Carrying a lower bound's operators from one geometry to the next: 6 electrons in 5 orbitals of the molecule N[SiH2][SiH3] with its N–Si2 bond stretched to 2.00 Å

The molecule H₇NSi₂ (SMILES N[SiH2][SiH3], with its heavy atoms numbered from the left), with its N–Si2 bond stretched from 1.73 to 2.00 Å. Bond lengths in Å: Si2–Si3 2.30. We keep 6 electrons in 5 atom-centred combinations of RHF/6-31G orbitals, and freeze the other 36. They are 1 = sp(Si2→Si3), 2 = sp(Si3→Si2), 3 = sp(N→Si2), 4 = sp(Si2→N), 5 = sp(N).

Let a_p and b_p remove an up and a down electron from orbital p, and E_pq = a_p†a_q + b_p†b_q. Then H = Σ h_pq E_pq + ½ Σ (pq|rs) (E_pq E_rs − δ_qr E_ps) is defined by these rounded integrals, with h_pq = h_qp and (pq|rs) = (qp|rs) = (rs|pq). Any others are set to zero. That can drop small repulsion integrals. With that and the rounding, this H is only a model of the active space. Energies are in millihartree.
h11 = −1786, h22 = −1464, h33 = −2783, h44 = −1864, h55 = −2446, h12 = −304, h13 = −8, h14 = −174, h15 = −18, h23 = −8, h24 = −33, h25 = −4, h34 = −294, h35 = −155, h45 = −58
(11|11) = 482, (11|22) = 318, (11|33) = 265, (11|44) = 378, (11|55) = 227, (22|22) = 468, (22|33) = 185, (22|44) = 238, (22|55) = 170, (33|33) = 837, (33|44) = 370, (33|55) = 604, (44|44) = 432, (44|55) = 298, (55|55) = 661
(12|12) = 14, (13|13) = 2, (14|14) = 43, (24|24) = 3, (34|34) = 14, (35|35) = 58, (45|45) = 8
(11|12) = 34, (11|13) = 2, (11|14) = 17, (11|15) = −6, (11|24) = −2, (11|25) = −2, (11|35) = 9, (11|45) = −3, (22|12) = 32, (22|14) = 9, (22|15) = −4, (22|23) = −4, (22|24) = −11, (22|34) = −3, (22|35) = 6, (33|12) = 2, (33|13) = −11, (33|14) = 31, (33|23) = 3, (33|24) = 9, (33|25) = 4, (33|34) = 13, (33|35) = 27, (44|12) = 9, (44|14) = 23, (44|24) = 7, (44|34) = 21, (44|35) = 10, (44|45) = −7, (55|12) = 2, (55|13) = −9, (55|14) = 26, (55|23) = 3, (55|24) = 7, (55|25) = 5, (55|34) = 3, (55|35) = 42, (55|45) = 18
(12|14) = 2, (12|24) = −2, (12|34) = −2, (13|14) = −4, (14|34) = 7, (14|35) = 5, (14|45) = 2, (24|34) = 2, (34|45) = −2, (35|45) = 7

E₀ is the lowest energy of this finite-basis H for 6 electrons with total spin 0. ⟨H⟩ is linear in the moments γ_pq = ⟨E_pq⟩ and Γ(pq|rs) = ⟨E_pq E_rs⟩ − δ_qr γ_ps, the spin-free one- and two-electron reduced density matrices (RDMs). As H is real, we can take the state to be real, with γ_pq = γ_qp and Γ(pq|rs) = Γ(rs|pq) = Γ(qp|sr). Minimizing ⟨H⟩ over all values of the moments that meet a chosen set of necessary conditions is a semidefinite program, and gives a lower bound (the variational 2-RDM method, or bootstrap).

Our operators are the excitations E_pq, the triplet excitations M_pq = √6 b_p†a_q, the singlet pairs S_pq = b_q a_p + b_p a_q, the triplet pairs T_pq = √6 a_q a_p, the hole pairs S† and T†, and c_p = √2 a_p and c†. The square roots only clear fractions. Averaging a state over all directions of its spin leaves γ and Γ unchanged, so we always do so, for trial states too. Then γ and Γ determine the averages of our operators' products. Normal ordering gives
⟨M_pq†M_rs⟩ = 3δ_pr γ_qs − Γ(qp|rs) − 2Γ(qs|rp)
⟨S_pq†S_rs⟩ = Γ(pr|qs) + Γ(ps|qr)

The N-representability conditions that we impose are:
- Sum rules, two for the number of electrons and one for the total spin: Σ γ_pp = 6, Σ_r Γ(pq|rr) = 5γ_pq and Σ_r Γ(pr|rq) = −γ_pq.
- Box bounds: 0 ≤ γ_pp ≤ 2, 0 ≤ Γ(pp|qq) ≤ 4, and any other γ is within ±1 and Γ within ±2.
- ⟨A†A⟩ ≥ 0 for each single operator A above.
- The square O†O has ⟨O†O⟩ ≥ 0 for every real combination O of the operators in a chosen basis, so that their moment matrix ⟨A†B⟩ is positive semidefinite. It has a block for each type of operator, and the constant 1 counts as type E. Complete blocks give the P (S, T), Q (S†, T†) and G (E, M) conditions.

This H is small enough to diagonalize, so we do that first. To make a trial state, we take the main kets of the exact lowest state, and optimize and round their amplitudes. This trial state, which we don't normalize, gives an upper bound. In its kets, pq creates the singlet pair a_p†b_q† + a_q†b_p†, and pp creates a_p†b_p†.
ψ = 100|12 33 55⟩ + 88|11 33 55⟩ + 84|22 33 55⟩ + 79|12 34 55⟩ + 68|22 34 55⟩ + 66|11 34 55⟩ + 39|12 44 55⟩ + 36|22 44 55⟩ + 32|11 44 55⟩ − 9|11 23 55⟩ − 8|11 25 33⟩ + 7|13 22 55⟩ + 7|15 22 33⟩ − 4|11 24 55⟩ − 4|11 25 34⟩ + 4|15 22 34⟩ − 4|23 44 55⟩ − 3|13 44 55⟩ + 3|14 22 55⟩ + 3|24 33 55⟩ − 3|33 44 55⟩ − 2|11 25 44⟩ − 2|12 33 44⟩ + 2|14 23 55⟩ + 2|14 33 55⟩ − 2|22 33 44⟩ − |11 35 44⟩ − |12 35 44⟩ + |15 22 44⟩
Its energy is U ≈ −8790.644, and its correlation energy, counted from the determinant of its most occupied natural orbitals, is 18.0. The orbitals hold 1.00, 1.00, 1.36, 0.64 and 2.00 electrons. By the gap we mean U minus the lower bound, and by a gain or loss a rise or fall of the lower bound. We also solve with complete blocks beforehand, and use that bound and E₀ to judge our progress and decide when to stop.

We start from 25 operators, and add 6 by a quick search that, after each solve, takes the candidate with the highest estimated gain per operator. That gives this basis:
Complete blocks: S†, T†
Block S: S11, S12, S14, S22, S24, S44
The bound is then −8804.89.

At each step we look for single operators or small groups that would rule out the current minimizer, and shortlist them, mainly by cheap estimates that use ψ. We try each candidate by solving again, and keep the one that raises the bound most per operator. Those that we show or work through are picked afterwards: the winner, and a sample that favours large gains and violations. Choices are made before rounding, and ties or very near ties are broken arbitrarily. Gains, losses and computed bounds follow from the rounded gaps, so a very small gain or loss shows as zero. Moments, matrix entries, weights and other diagnostics are each rounded from unrounded values, so they can disagree in the last digits, or show as zero when small. Numbers are computed in floating point unless they are called proved. Proved bounds are rounded outwards, and the windows between them come from the printed numbers, as do percentages. By the minimizer we mean the optimal moments, taken near their analytic centre if they aren't unique.

The dual solution is a certificate: it writes ⟨H⟩ as the bound plus nonnegative terms, such as weighted squares. A term's slack is its value in ψ, so the slacks add up to the gap and show where the bound, or ψ, falls short. In a tight certificate, an operator's square can therefore have a large weight only if the operator nearly annihilates ψ. A certificate's split into squares isn't unique, so squares that we quote in different places can come from different splits. If a square averages to −v at the minimizer, forcing it up to zero should raise the bound by about kv²/2, where k is its stiffness. A new operator often gains more than that, since it allows other squares too. One extra solve gives the stiffness of every square: 1/k = gᵀ(∇²Φ)⁻¹g, where g is the gradient of that average with respect to the independent moments, and Φ = −μ Σ log det is the interior-point solver's barrier, summed over the blocks and scalar inequalities, at the central path's point with μ = gap/200.

Step 1. The gap is 14.25. We try 23 candidates, and show 8.
Terms with most slack, taking at most one from each block: the square of S33† + 0.81 S34† + 0.57 S11† − 0.49 S23† + … with weight 66 has 3.5; the square of T14† − 0.89 T35† + 0.76 T13† − 0.55 T45† + … with weight 18 has 2.5.
(a) The minimizer has Γ(11|44) = 0.50 (0.63 in ψ) and Γ(13|42) = −0.35 (−0.45 in ψ; coefficient 0 in ⟨H⟩). For A = S14, B = S22, C = S12 and D = S23,
⟨A†A⟩ = Γ(11|44) + Γ(14|41) = 0.270
⟨A†B⟩ = 2Γ(12|42) = −0.014, ⟨B†B⟩ = 2Γ(22|22) = 0.829
⟨A†C⟩ = Γ(11|24) + Γ(12|41) = 0.019, ⟨B†C⟩ = 2Γ(12|22) = 0.985, ⟨C†C⟩ = Γ(11|22) + Γ(12|21) = 1.190
⟨A†D⟩ = Γ(12|43) + Γ(13|42) = 0.427, ⟨B†D⟩ = 2Γ(22|23) = −0.043, ⟨C†D⟩ = Γ(12|23) + Γ(13|22) = −0.060, ⟨D†D⟩ = Γ(22|33) + Γ(23|32) = 0.662
So O = A + 0.7B − 0.6C − 0.6D has ⟨O†O⟩ = −0.046, against 0.025 in ψ.
Adding S23 would give the enlarged matrix the lowest eigenvalue −0.029, whose eigenvector's square has stiffness 430, which suggests a gain of 0.18. It gains 1.41.
(b) The minimizer has Γ(22|25) = −0.09 (−0.03 in ψ; coefficient 0 in ⟨H⟩) and Γ(22|22) = 0.414 (0.430 in ψ). For A = S22, B = S12 and C = S25,
⟨A†A⟩ = 2Γ(22|22) = 0.829
⟨A†B⟩ = 2Γ(12|22) = 0.985, ⟨B†B⟩ = Γ(11|22) + Γ(12|21) = 1.190
⟨A†C⟩ = 2Γ(22|25) = −0.172, ⟨B†C⟩ = Γ(12|25) + Γ(15|22) = 0.05, ⟨C†C⟩ = Γ(22|55) + Γ(25|52) = 1.00
So O = A − 0.8B + 0.2C has ⟨O†O⟩ = −0.030, against 0.028 in ψ.
Adding S25 would give eigenvalue −0.030 and stiffness 1000, so we expect 0.45. It gains 0.74.
Gains from other candidates: E11, E33 and E34 → 2.67; E13 and E23 → 0.27; M33 and M43 → 1.08; M43, M44 and M52 → 1.30; S33 → 0.83; S34 → 1.37.
We keep S23, which takes a singlet pair from sp(Si3→Si2) and sp(N→Si2). To see why S14 and S23 go together, note that S14|11 34 55⟩ = S23|12 33 55⟩. These kets have amplitudes 66 and 100 in ψ, so they cancel in S14 − 0.66 S23. Its square averages to 0.025 in ψ, against 0.30 for S14 alone. The new certificate has S23 in the square of S14 − 0.4 S23 − 0.29 S24 + 0.22 S22 + …, with weight 87.

In tables, O combines the new operators, and perhaps some already in the basis, so that its square has a negative average at the minimizer.

Steps 2 to 13, showing only what we keep:
step | gap | add | O | ⟨O†O⟩ | in ψ | gain
2 | 12.84 | S34 | S44 + 0.7 S11 − 0.6 S22 − 0.5 S34 | −0.17 | 0.029 | 1.13
3 | 11.71 | E11, E33, E34 | E33 − 0.9 E34 − 0.5 E11 | −0.15 | 0.11 | 2.20
4 | 9.51 | E21, E43, E44 | E33 − 0.6 E11 − 0.6 E34 − 0.6 E44 + 0.5 E43 − 0.3 E21 | −0.087 | 0.044 | 3.98
5 | 5.53 | E15 | E34 − 0.8 E33 + 0.7 E44 − 0.3 E43 + 0.15 E15 | −0.018 | 0.021 | 0.84
6 | 4.69 | S45 | S44 + 0.9 S14 − 0.9 S24 − 0.5 S34 − 0.2 S45 | −0.024 | 0.023 | 0.28
7 | 4.41 | S33 | S34 + 0.8 S24 − 0.8 S33 − 0.6 S23 | −0.028 | 0.015 | 0.30
8 | 4.11 | M11, M21, M34 | M21 + 0.8 M11 + 0.1 M34 | −0.025 | 0.013 | 0.72
9 | 3.39 | S15 | S22 − 0.9 S12 − 0.6 S44 + 0.3 S34 + 0.2 S15 | −0.015 | 0.028 | 0.18
10 | 3.21 | E12, E22, E54 | E54 + 0.6 E34 − 0.52 E33 + 0.5 E22 − 0.35 E21 + 0.04 E12 | −0.015 | 0.011 | 0.37
11 | 2.838 | M12, M44 | M34 − 0.6 M12 + 0.5 M44 + 0.42 M11 | −0.023 | 0.018 | 0.287
12 | 2.551 | M43 | M44 − 0.6 M43 + 0.44 M34 | −0.0050 | 0.0026 | 0.134
13 | 2.417 | E32, E41 | E32 + 0.7 E41 − 0.1 E22 + 0.1 E33 | −0.0070 | 0.016 | 0.197

With 23 operators added, the gap is 2.220. We stop here, and accept this gap against the 0.788 that complete blocks would leave. We try removing each operator in turn, and drop S23, which adds little. The gap is then 2.239.

The sum-of-squares certificate for the conditions that we chose, rounded to rational numbers and verified in exact arithmetic, proves E₀ ≥ −8792.883. These are some of its main squares:
weight | operator | slack
119 | E33 − 0.98 E34 − 0.61 E44 + 0.42 E43 + … | 0.15
90 | S12† + 0.61 S11† + 0.55 S22† + 0.07 S25† + … | 0.27
61 | E22 − 0.73 E21 + 0.67 E12 − 0.66 E11 + … | 0.06
31 | M44 + 0.76 M34 − 0.49 M43 − 0.18 M12 + … | 0.12
The operator E33 − 1.5 E34 takes an electron from the antibonding combination of sp(N→Si2) and sp(Si2→N), φ3 − 1.5φ4 (where φ_p is orbital p), which holds only 0.019 electrons. So its square averages to only 0.083 in ψ, against 2.2 for E33 alone.
The operator S12† + S22† puts an electron into the bonding combination of sp(Si2→Si3) and sp(Si3→Si2), φ1 + φ2, which already holds 1.99 electrons. So its square averages to only 0.024 in ψ, against 1.1 for S12† alone.
The operator E22 − E21 takes an electron from the antibonding combination of sp(Si3→Si2) and sp(Si2→Si3), φ2 − φ1, which holds only 0.020 electrons. So its square averages to only 0.041 in ψ, against 1.4 for E22 alone.

With the trial state, we have proved −8792.883 ≤ E₀ ≤ −8790.644, a window of 2.239, or 12% of ψ's correlation energy. Our earlier diagonalization gave E₀ ≈ −8790.871, so the lower bound is off by 2.012 and the upper by 0.227.

The next geometry: 6 electrons in 5 orbitals of the molecule N[SiH2][SiH3] with its N–Si2 bond stretched to 2.80 Å. The orbitals are now 1 = sp(Si2→Si3), 2 = sp(Si3→Si2), 3 = sp(N→Si2), 4 = p(Si2→N), 5 = sp(N). We number each geometry's orbitals to match the last as well as we can, by their names, integrals and mean-field density, and carry each operator over by those numbers. H now has these integrals:
h11 = −1619, h22 = −1353, h33 = −2412, h44 = −1624, h55 = −2343, h12 = −305, h13 = 1, h14 = −129, h15 = −6, h23 = −2, h24 = −5, h34 = −101, h35 = −180, h45 = −63
(11|11) = 487, (11|22) = 317, (11|33) = 200, (11|44) = 359, (11|55) = 179, (22|22) = 462, (22|33) = 151, (22|44) = 228, (22|55) = 141, (33|33) = 734, (33|44) = 274, (33|55) = 575, (44|44) = 391, (44|55) = 235, (55|55) = 715
(12|12) = 14, (14|14) = 41, (24|24) = 3, (34|34) = 9, (35|35) = 51, (45|45) = 3
(11|12) = 35, (11|14) = 9, (11|15) = −4, (11|24) = −4, (11|34) = −10, (11|35) = 11, (11|45) = −3, (22|12) = 30, (22|15) = −2, (22|23) = −5, (22|24) = −13, (22|34) = −5, (22|35) = 7, (33|12) = 3, (33|13) = −4, (33|14) = 22, (33|23) = 2, (33|24) = 8, (33|25) = 2, (33|34) = 3, (33|35) = 36, (44|12) = 10, (44|14) = 19, (44|24) = 7, (44|34) = 3, (44|35) = 15, (44|45) = −3, (55|12) = 3, (55|13) = −3, (55|14) = 20, (55|23) = 2, (55|24) = 6, (55|25) = 2, (55|34) = −10, (55|35) = 35, (55|45) = 15
(12|24) = −3, (13|14) = −5, (14|24) = 2, (14|34) = 4, (14|35) = 3, (24|34) = 2

As before, we first diagonalize H, solve with complete blocks, and make a trial state:
ψ = 100|12 34 55⟩ + 93|12 33 55⟩ + 89|11 33 55⟩ + 87|11 34 55⟩ + 82|22 34 55⟩ + 72|22 33 55⟩ + 37|12 44 55⟩ + 33|22 44 55⟩ + 31|11 44 55⟩ − 16|12 33 45⟩ − 15|11 23 55⟩ − 14|22 33 45⟩ − 12|11 33 45⟩ + 12|13 22 55⟩ − 6|12 33 44⟩ − 5|11 24 55⟩ − 5|22 33 44⟩ − 5|23 44 55⟩ − 5|33 44 55⟩ − 4|11 33 44⟩ + 4|14 22 55⟩ + 4|14 23 55⟩ − 3|13 44 55⟩ + 3|24 33 55⟩ − |11 25 34⟩ − |14 25 33⟩ + |15 22 34⟩
Its energy is U ≈ −7870.573, and its correlation energy, counted from the determinant of its most occupied natural orbitals, is 38. The orbitals hold 1.04, 0.96, 1.26, 0.75 and 1.98 electrons, each rounded separately.

With the same 53 operators, the bound is −7876.46 and the gap is 5.89. This is what removing some of them would lose, for the last H and for this one:
operator | loss before | loss now
E33 | 1.44 | 1.01
E34 | 1.79 | 0.99
E54 | 0.124 | 0.90
M12 | 0.100 | 0.13
S15 | 0.085 | 0.10
S33 | 0.071 | 0.12
S34 | 0.541 | 0.65
S44 | 2.52 | 2.58
S45 | 0.037 | 0.07

Step 1. The gap is 5.89. We try 43 candidates.
Slack in each block or other part of the certificate, leaving out any that rounds to zero: E 1.4, M 0.3, S 0.6, S† 2.6, T† 1.0.
Terms with most slack: the square of E33 − 0.76 E34 − 0.7 E44 − 0.42 E11 + … with weight 50 has 1.0; the square of S23† − 0.86 S15† + 0.8 S24† + 0.7 S25† + … with weight 13 has 0.9; the square of S14 − 0.79 S24 + 0.48 S22 − 0.45 S12 + … with weight 29 has 0.45.
As a check, we then solve for each operator not yet in block E, with these gains: the constant → 2.41; E13 → 0.05; E14 → 0.28; E23 → 0.03; E24 → 0.25; E25 → 0.11; E31 → 0.17; E35 → 2.51; E42 → 0.07; E45 → 1.88; E51 → 0.12; E52 → 0.14; E53 → 0.84; E55 → 2.41.
And for each not yet in block M: M13 → 0.16; M14 → 0.22; M15 → 0.01; M22 → 0.30; M23 → 0.24; M24 → 0.15; M25 → 0.01; M31 → 0.04; M32 → 0.06; M33 → 0.04; M35 → 1.02; M41 → 0.03; M42 → 0.02; M45 → 0.96; M51 → 0.09; M52 → 0.01; M53 → 0.10; M54 → 0.63; M55 → 0.25.
And for each not yet in block S: S13 → 0.29; S23 → 0.72; S25 → 0.26; S35 → 0.72; S55 → 0.01.
The best of these is also the best of our candidates. We keep E35, which moves an electron from sp(N) to sp(N→Si2).

Step 2. The gap is 3.38. We try 42 candidates, and show 11.
Slack by part: E 0.57, M 0.16, S 0.39, S† 1.60, T† 0.66.
(a) The minimizer has Γ(35|44) = 0.116 (0.100 in ψ; coefficient 30 in ⟨H⟩) and Γ(33|44) = 0.694 (0.677 in ψ). For A = M34, B = M54 and C = M44,
⟨A†A⟩ = 3γ44 − 2Γ(33|44) − Γ(34|43) = 0.266
⟨A†B⟩ = −Γ(34|45) − 2Γ(35|44) = −0.045, ⟨B†B⟩ = 3γ44 − 2Γ(44|55) − Γ(45|54) = 0.04
⟨A†C⟩ = −3Γ(34|44) = −0.718, ⟨B†C⟩ = −3Γ(44|45) = −0.02, ⟨C†C⟩ = 3γ44 − 3Γ(44|44) = 1.96
So O = A + 0.7B + 0.4C has ⟨O†O⟩ = −0.049, against 0.0080 in ψ.
Adding M54 would give eigenvalue −0.036 and stiffness 800, so we expect 0.52. It gains 0.59.
(b) The minimizer has Γ(33|44) = 0.694 (0.677 in ψ) and Γ(15|34) = 0.021 (0.005 in ψ; coefficient 0 in ⟨H⟩). For A = M34, B = M51 and C = M44,
⟨A†A⟩ = 3γ44 − 2Γ(33|44) − Γ(34|43) = 0.266
⟨A†B⟩ = −2Γ(14|35) − Γ(15|34) = −0.029, ⟨B†B⟩ = 3γ11 − 2Γ(11|55) − Γ(15|51) = 0.003
⟨A†C⟩ = −3Γ(34|44) = −0.718, ⟨B†C⟩ = −2Γ(14|45) − Γ(15|44) = 0.007, ⟨C†C⟩ = 3γ44 − 3Γ(44|44) = 1.96
So O = A + B + 0.3C has ⟨O†O⟩ = −0.039, against 0.034 in ψ.
Adding M51 would give eigenvalue −0.025 and stiffness 91, so we expect 0.03. It gains 0.05.
Gains from other candidates: the constant → 0.43; E14 → 0.07; E42 → 0.31; E53 → 0.39; M13 → 0.04; M31 → 0.03; M53 → 0.08; M55 → 0.10; S13 and S23 → 0.32.
We keep M54, which moves an electron from p(Si2→N) to sp(N) and flips its spin. Since M54 puts an electron into the nearly full sp(N), it nearly annihilates ψ, and its square averages to only 0.0066 there. The new certificate has M54 in the square of M34 + 0.7 M54 + 0.38 M44 + 0.24 M11 + …, with weight 14, and its cross terms with M54 supply −4.6 of the coefficient −6 of Γ(11|45) in ⟨H⟩.

With 2 operators added, the gap is 2.792. We stop here, and accept this gap against the 1.124 that complete blocks would leave. We try removing each operator in turn, and drop M43 and S15, which add little. The gap is then 2.847.

The sum-of-squares certificate for the conditions that we chose, rounded to rational numbers and verified in exact arithmetic, proves E₀ ≥ −7873.420. These are some of its main squares:
weight | operator | slack
105 | E33 − 0.7 E34 − 0.38 E44 − 0.32 E22 + … | 0.27
85 | S12† + 0.61 S22† + 0.57 S11† − 0.08 S24† + … | 0.27
69 | E22 − 0.74 E11 − 0.73 E21 + 0.72 E12 + … | 0.21
27 | S12 − 0.69 S22 − 0.51 S11 − 0.15 S44 + … | 0.04
The operator E33 − 1.3 E34 takes an electron from the antibonding combination of sp(N→Si2) and p(Si2→N), φ3 − 1.3φ4, which holds only 0.12 electrons. So its square averages to only 0.40 in ψ, against 1.9 for E33 alone.

With the trial state, we have proved −7873.420 ≤ E₀ ≤ −7870.572, a window of 2.848, or 7.5% of ψ's correlation energy. Our earlier diagonalization gave E₀ ≈ −7870.736, so the lower bound is off by 2.684 and the upper by 0.164.

Here is a summary, with the gap that each H has if we give it the final basis, or complete blocks:
N–Si2 in Å | gap at first | added | dropped | kept | gap then | with the final basis | with complete blocks
2 | 14.25 | 23 | 1 | 53 | 2.239 | 2.334 | 0.788
2.8 | 5.89 | 2 | 2 | 53 | 2.847 | 2.847 | 1.124